A spin-8 Bose gas with collision energies 6, 0, 0, 2, 4, 1, 0, 8, 5: bounds for all particle numbers

N bosons of spin f = 8 share one spatial mode, so each has 17 states. With n_F the number of pairs of total spin F = 0, 2, 4, 6, 8, 10, 12, 14, 16,
H = 6 n₀ + 2 n₆ + 4 n₈ + n₁₀ + 8 n₁₄ + 5 n₁₆.
Bound the ground-state energy E_N for every N, and the energy per pair e = lim 2E_N/N².

Bounds are rounded outwards (lower ones down, upper ones up), and the certificate's constant and x_F terms down. Gaps and percentages come from the printed numbers, and pair fractions are rounded to sum to 1.

The energy per pair is linear in the fractions x_F of pairs with each F, and any condensate bounds it from above. In one Zeeman state the x_F are squared Clebsch–Gordan coefficients, and the energies are about 5 for |8⟩, 6.452 for |7⟩, 4.009 for |6⟩, 3.572 for |5⟩, 3.988 for |4⟩, 3.699 for |3⟩, 3.299 for |2⟩, 3.157 for |1⟩ and 3.469 for |0⟩. The lowest has x = (0, 36/323, 360/4199, 630/7429, 504/5681, 2156/22287, 24024/215441, 33033/230299, 327184/1178589). Among all superpositions of two Zeeman states, the following have the two lowest interior minima. The state √p |6⟩ + √(1 − p) |−5⟩ has at most 4.009394 p² + 3.572238 (1 − p)² + 1.912064 p(1 − p), which is at most 2.365 at p = 0.461. The state √p |8⟩ + √(1 − p) |−1⟩ has at most 5 p² + 3.1568 (1 − p)² + 2.6835 p(1 − p), which is at most 2.555 at p = 0.332. Varying all 17 amplitudes gives e ≤ 2.135, with x ≈ (<10⁻³, 0.149, 0.009, 0.075, 0.009, 0.198, 0.258, 0.080, 0.222).

For k = 1, …, 16, the rank-k multipole's square, N + 2 Σ R_k(F) n_F with the 6j symbol R_k(F) = 17{8 8 F; 8 8 k}, isn't negative. So G_k = Σ R_k(F) x_F ≥ −1/(N − 1), which tends to 0. Minimizing over the x_F under such conditions bounds e from below. Start from e ≥ 0 at x₂ = 1, and each time impose the violated one that gains most. Only the closest runners-up are named, and bounds come from the unrounded minima.
1. G₃ = (−1596 x₀ − 1211 x₂ − 469 x₄ + 301 x₆ + 714 x₈ + 505 x₁₀ − 231 x₁₂ − 735 x₁₄ + 784 x₁₆)/1596 is −0.759 there. Imposing G₃ ≥ 0 gives e ≥ 0.313, at x₁₀ = 231/736 and x₁₂ = 505/736. In its place, G₈ (which was −0.13) would give 0.044, G₁ (which was −0.96) would give no gain and G₅ (which was −0.44) would give no gain.
2. G₆ = (136344 x₀ + 33787 x₂ − 57638 x₄ − 14231 x₆ + 48156 x₈ − 12701 x₁₀ − 29146 x₁₂ + 47489 x₁₄ + 10816 x₁₆)/136344 is −0.176 there. Imposing G₆ ≥ 0 gives e ≥ 0.690, at x₂ ≈ 0.283, x₁₀ ≈ 0.690 and x₁₂ ≈ 0.027. In its place, G₂ (which was −0.47) would give 0.449, G₁ (which was −0.017) would give 0.363 and G₇ (which was −0.11) would give 0.353.
3. G₁ = (−72 x₀ − 69 x₂ − 62 x₄ − 51 x₆ − 36 x₈ − 17 x₁₀ + 6 x₁₂ + 33 x₁₄ + 64 x₁₆)/72 is −0.432 there. Imposing G₁ ≥ 0 gives e ≥ 1.626, at x₂ ≈ 0.226, x₁₀ ≈ 0.229, x₁₂ ≈ 0.266 and x₁₆ ≈ 0.279. In its place, G₅ (which was −0.35) would give 1.186.
4. G₁₅ ≈ −x₀ − 0.1754 x₂ + 0.4561 x₄ + 0.3371 x₆ + 0.0952 x₈ + 0.0121 x₁₀ + 0.0006 x₁₂ + 1×10⁻⁵ x₁₄ + 3×10⁻⁸ x₁₆ is −0.0367 there. Imposing G₁₅ ≥ 0 gives e ≥ 1.679, at x₂ ≈ 0.1084, x₈ ≈ 0.1963, x₁₂ ≈ 0.5164 and x₁₆ ≈ 0.1789. In its place, G₇ (which was −0.013) would give 1.652.
5. G₇ = (−511290 x₀ − 27807 x₂ + 214705 x₄ − 106035 x₆ − 79875 x₈ + 162565 x₁₀ − 159159 x₁₂ + 200265 x₁₄ + 16900 x₁₆)/511290 is −0.191 there. Imposing G₇ ≥ 0 gives e ≥ 1.912, at x₂ ≈ 0.21691, x₄ ≈ 0.07405, x₈ ≈ 0.02690, x₁₀ ≈ 0.13017, x₁₂ ≈ 0.21702 and x₁₆ ≈ 0.33495. In its place, G₈ (which was −0.058) would give 1.831.
6. G₅ = (−65208 x₀ − 28457 x₂ + 18326 x₄ + 24409 x₆ − 8844 x₈ − 21593 x₁₀ + 14586 x₁₂ + 5577 x₁₄ + 10816 x₁₆)/65208 is −0.0165 there. Imposing G₅ ≥ 0 gives e ≥ 1.988, at x₂ ≈ 0.213, x₄ ≈ 0.094, x₈ ≈ 0.037, x₁₀ ≈ 0.099, x₁₂ ≈ 0.209 and x₁₆ ≈ 0.348. In its place, G₈ (which was −0.045) would give 1.941.
7. G₁₄ ≈ x₀ − 0.182 x₂ − 0.2851 x₄ + 0.3483 x₆ + 0.2886 x₈ + 0.0667 x₁₀ + 0.0055 x₁₂ + 0.0001 x₁₄ + 5×10⁻⁷ x₁₆ is −0.047 there. Imposing G₁₄ ≥ 0 gives e ≥ 2.094, at x₂ ≈ 0.1737, x₄ ≈ 0.0233, x₆ ≈ 0.0723, x₁₀ ≈ 0.1769, x₁₂ ≈ 0.2336, x₁₄ ≈ 0.0572 and x₁₆ ≈ 0.2630. In its place, G₈ (which was −0.054) would give 2.049.
8. G₁₀ ≈ x₀ − 0.4232 x₂ + 0.212 x₄ − 0.0932 x₆ + 0.0551 x₈ − 0.1218 x₁₀ + 0.343 x₁₂ + 0.0667 x₁₄ + 0.0009 x₁₆ is −0.013 there. Imposing G₁₀ ≥ 0 gives e ≥ 2.097, at x₂ ≈ 0.163, x₄ ≈ 0.028, x₆ ≈ 0.058, x₈ ≈ 0.016, x₁₀ ≈ 0.176, x₁₂ ≈ 0.247, x₁₄ ≈ 0.062 and x₁₆ ≈ 0.250. In its place, G₁₂ (which was −0.0097) would give 2.097.
All 16 now hold. As Σ x_F = 1,
6 x₀ + 2 x₆ + 4 x₈ + x₁₀ + 8 x₁₄ + 5 x₁₆ ≥ 2.097 + 0.2167 G₃ + 8.987 G₆ + 1.226 G₁ + 4.752 G₇ + 5.041 G₅ + 2.272 G₁₄ + 0.2677 G₁₀ + 3.612 x₀,
so for every N, 2.097 N(N − 1) − 22.7624 N ≤ 2E_N ≤ 2.135 N(N − 1). This certificate is rounded.

Unrounded, the best condensate has, for k ≤ 8, G₁ ≈ 0, G₂ ≈ 0.083, G₃ ≈ 5.7×10⁻⁶, G₄ ≈ 0.23, G₅ ≈ 2.3×10⁻⁵, G₆ ≈ 0.00051, G₇ ≈ 5.8×10⁻⁵, G₈ ≈ 0.037. With its energy rounded up to 2.135, the excess of 0.038 over 2.097 comes from the certificate's terms (multiplier times value in the unrounded state), led by 2.272·0.0137 for G₁₄ (82%) and 8.987·0.000507 for G₆ (12%). The other 6% is rounding and smaller terms.

Any q of the bosons have at least the q-particle ground energy, so that energy per pair also bounds e. It can be taken for the plain H, or after subtracting the best multiples of the G_k.
q | levels | e ≥, plain | e ≥, with G_k | gap | time
2 | 9 | 0.000 | 2.097 | 3.0% | 4 ms
3 | 41 | 0.503 | 2.097 | 3.0% | 0.2 s
4 | 177 | 0.644 | 2.097 | 3.0% | 0.6 s
Gaps are shares of 518/153 − 2.135, the gain over the mean pair energy. So 2.097 ≤ e ≤ 2.135. With the energy capped at that upper bound, the linear program proves that the optimal condensate has x₀ ≤ 0.011 and a spin per boson, √(72 G₁), of at most 1.49.

At finite N, the bounds on E_N are:
N | ≥ (same certificate) | ≥ (linear program at this N) | ≤ (diagonalization) | ≤ (condensate)
4 | −33.0 | 0.0 | 3.9 | 12.9
5 | −36.0 | 0.0 | 8.5 | 21.4
6 | −36.9 | 0.7 | 18.9 | 32.1
8 | −32.4 | 10.9 | 40.8 | 59.8